Exactly solvable pieces for the SU(3) Heisenberg model on a modulated body-centred cubic lattice, J = (2/3, 1, 1, 1/4)

SU(3) spins, each with three colours, sit on an infinite body-centred cubic lattice with a periodic pattern of couplings. Its 3D cell has two sites (A1, A2), and A2(−1,1,0) is A2 shifted by (−1,1,0) cells. Each cell's eight bonds form four symmetry classes:
class 1, J₁ = 2/3: A1–A2 (making dimers)
class 2, J₂ = 1: A1–A2(−1,1,0), A1–A2(−1,0,−1), A1–A2(0,1,−1) (making sheets)
class 3, J₃ = 1: A1–A2(−1,0,0), A1–A2(0,1,0), A1–A2(0,0,−1) (making sheets)
class 4, J₄ = 1/4: A1–A2(−1,1,−1) (making dimers)
H = Σ J Pᵢⱼ counts each bond once, and Pᵢⱼ swaps two sites' colours. Bound the ground-state energy per site, e.

Decimal bounds are rounded outwards (lower ones down, upper ones up). Gaps and percentages come from the printed numbers.

Let pₖ be the mean of ⟨P⟩ over class k. The classes have 1/2, 3/2, 3/2 and 1/2 bonds per site, so e = (1/3)p₁ + (3/2)p₂ + (3/2)p₃ + (1/8)p₄. An operator inequality on a small piece, averaged over its symmetry copies, constrains p₁, p₂, p₃ and p₄ in any state. Minimizing e under such constraints gives a lower bound. A piece's sites are numbered as listed. The sum C of all swaps within a set equals Σ (column − row) over the boxes of its Young diagram, which has at most three rows, and subsets' diagrams combine by the Littlewood–Richardson rule. Diagrams are given by row lengths, in the order of the C terms.

Single bonds allow −1 ≤ p₁, p₂, p₃, p₄ ≤ 1, so e ≥ −83/24, with the optimum p = (−1, −1, −1, −1).

Stars.
(a) On the six-arm star {A1, A2(−1,0,0), A2(0,1,0), A2(0,0,−1), A2(−1,1,0), A2(−1,0,−1), A2(0,1,−1)}, P₁₂+P₁₃+P₁₄+P₁₅+P₁₆+P₁₇ = C(1…7) − C(2…7) has minimum −2, at [3,3,1] [3,3] (C = 1, 3), [4,2,1] [4,2] (C = 3, 5) and [5,1,1] [5,1] (C = 7, 9), and next −1. Its bonds 1–5, 1–6, 1–7 (class 2) and 1–2, 1–3, 1–4 (class 3) give 3p₂ + 3p₃ ≥ −2, which the last optimum's −6 violates.
(b) On the seven-arm star {A1, A2, A2(−1,0,0), A2(0,1,0), A2(0,0,−1), A2(−1,1,0), A2(−1,0,−1), A2(0,1,−1)}, P₁₂+P₁₃+P₁₄+P₁₅+P₁₆+P₁₇+P₁₈ = C(1…8) − C(2…8) has minimum −2, at [4,3,1] [4,3] (C = 4, 6), [5,2,1] [5,2] (C = 7, 9) and [6,1,1] [6,1] (C = 12, 14), and next −1. Its bonds 1–2 (class 1), 1–6, 1–7, 1–8 (class 2) and 1–3, 1–4, 1–5 (class 3) give p₁ + 3p₂ + 3p₃ ≥ −2, which the last optimum's −7 violates.
(c) The seven-arm star {A1, A2(−1,0,0), A2(0,1,0), A2(0,0,−1), A2(−1,1,0), A2(−1,0,−1), A2(0,1,−1), A2(−1,1,−1)} has the levels of (b). Its bonds 1–5, 1–6, 1–7 (class 2), 1–2, 1–3, 1–4 (class 3) and 1–8 (class 4) give 3p₂ + 3p₃ + p₄ ≥ −2, which the last optimum's −7 violates.
By (a), (b) and (c), e = (1/24)(3p₂ + 3p₃) + (1/3)(p₁ + 3p₂ + 3p₃) + (1/8)(3p₂ + 3p₃ + p₄) ≥ −1/12 − 2/3 − 1/4 = −1, now at p = (0, 0, −2/3, 0).

Complete multipartite pieces.
(d) On the square {A1, A1(1,0,0), A2(0,1,0), A2(0,0,−1)} (opposite corners first), P₁₃+P₁₄+P₂₃+P₂₄ = C(1…4) − C(3,4) − C(1,2) has minimum −2, at [2,1,1] [2] [1,1] (C = −2, 1, −1) and [2,2] [2] [2] (C = 0, 1, 1), up to swapping like groups of sites, and next 0, for example at [2,1,1] [1,1] [1,1] (C = −2, −1, −1). Its bonds 2–3, 2–4 (class 2) and 1–3, 1–4 (class 3) give 2p₂ + 2p₃ ≥ −2, which the last optimum's −4/3 satisfies.
They gain nothing, as p = (0, 0, −2/3, 0) still satisfies all 8 inequalities kept for these pieces. The others aren't listed here.

Trial states give upper bounds.
A group of n sites, antisymmetrized in n colours, has P = −1 inside. Between groups of n and m sites with s colours in common, ⟨P⟩ = s/(nm).
Colour {A1, A2(0,0,−1)} with 1,2, {A2} with 3, {A1(0,0,1), A2(−1,0,1)} with 1,2 and {A1(0,0,2)} with 3, and repeat by (1,0,0), (0,1,0) and (0,0,3). Then p₁ = (2 × 0 + 1/2)/3 = 1/6, p₂ = (6 × 0 + 3 × 1/2)/9 = 1/6, p₃ = (2 × (−1) + 6 × 0 + 1/2)/9 = −1/6 and p₄ = (2 × 0 + 1/2)/3 = 1/6, so e ≤ 11/144 < 0.0764.
Colour {A1, A1(0,−1,0), A2(0,0,−1)} with 1,2,3 and {A2, A1(1,0,0), A2(1,1,0)} with 1,2,3, and repeat by (1,1,−1), (1,0,1) and (0,1,1). Then p₁ = 1/3, p₂ = (−1 + 8 × 1/3)/9 = 5/27, p₃ = (3 × (−1) + 6 × 1/3)/9 = −1/9 and p₄ = 1/3, so e ≤ 19/72 < 0.2639.
Random colours have e = 83/72, and the first state gains 155/144 on that.

Each row keeps the pieces above it, except in the last column. Gaps run from the exact fractions above to the 11/144 of the first state, relative to that gain.
pieces added | inequalities kept for these pieces (the strongest for each left side) | e ≥ | gap | e ≥ from these and single bonds
single bonds | 8 | −3.4584 | 328% | −3.4584
stars | 36 | −1.0000 | 100% | −1.0000
complete multipartite pieces | 8 | −1.0000 | 100% | −1.8334
The last column also rests on:
  p₁ + p₂ + p₃ + p₄ ≥ −2, from equal weights on the square {A1, A1(1,0,0), A2, A2(0,1,−1)} (opposite corners first)
  for complete multipartite pieces, e = (5/24)p₁ + (11/16)(2p₂ + 2p₃) + (1/8)(p₁ + p₂ + p₃ + p₄) ≥ −5/24 − 11/8 − 1/4 = −11/6
Of the inequalities kept in all rows together, 39 aren't printed above, as no bound in the table needs them.

So −1.0000 ≤ e ≤ 0.0764. The first state leaves slack 2 in (a), 13/6 in (b) and 13/6 in (c). Multiplied by 1/24, 1/3 and 1/8, that is 8%, 67% and 25% of the gap of 155/144.

With unweighted pieces alone, the bound depends on the number of colours as follows:
colours | inequalities that decide | e ≥
2 | 3p₂ + 3p₃ ≥ −1 (six-arm star); p₁ + 3p₂ + 3p₃ ≥ −1 (seven-arm star); 3p₂ + 3p₃ + p₄ ≥ −1 (seven-arm star) | −1/2
3 | 3p₂ + 3p₃ ≥ −2 (six-arm star); p₁ + 3p₂ + 3p₃ ≥ −2 (seven-arm star); 3p₂ + 3p₃ + p₄ ≥ −2 (seven-arm star) | −1
4 | 3p₂ + 3p₃ ≥ −3 (six-arm star); p₁ + 3p₂ + 3p₃ ≥ −3 (seven-arm star); 3p₂ + 3p₃ + p₄ ≥ −3 (seven-arm star) | −3/2
5 | 3p₂ + 3p₃ ≥ −4 (six-arm star); p₁ + 3p₂ + 3p₃ ≥ −4 (seven-arm star); 3p₂ + 3p₃ + p₄ ≥ −4 (seven-arm star) | −2
6 | 3p₂ + 3p₃ ≥ −5 (six-arm star); p₁ + 3p₂ + 3p₃ ≥ −5 (seven-arm star); 3p₂ + 3p₃ + p₄ ≥ −5 (seven-arm star) | −5/2
8 | p₁ ≥ −1 (bond); p₂ ≥ −1 (bond); p₃ ≥ −1 (bond); p₁ + 3p₂ + 3p₃ + p₄ ≥ −7 (eight-arm star) | −10/3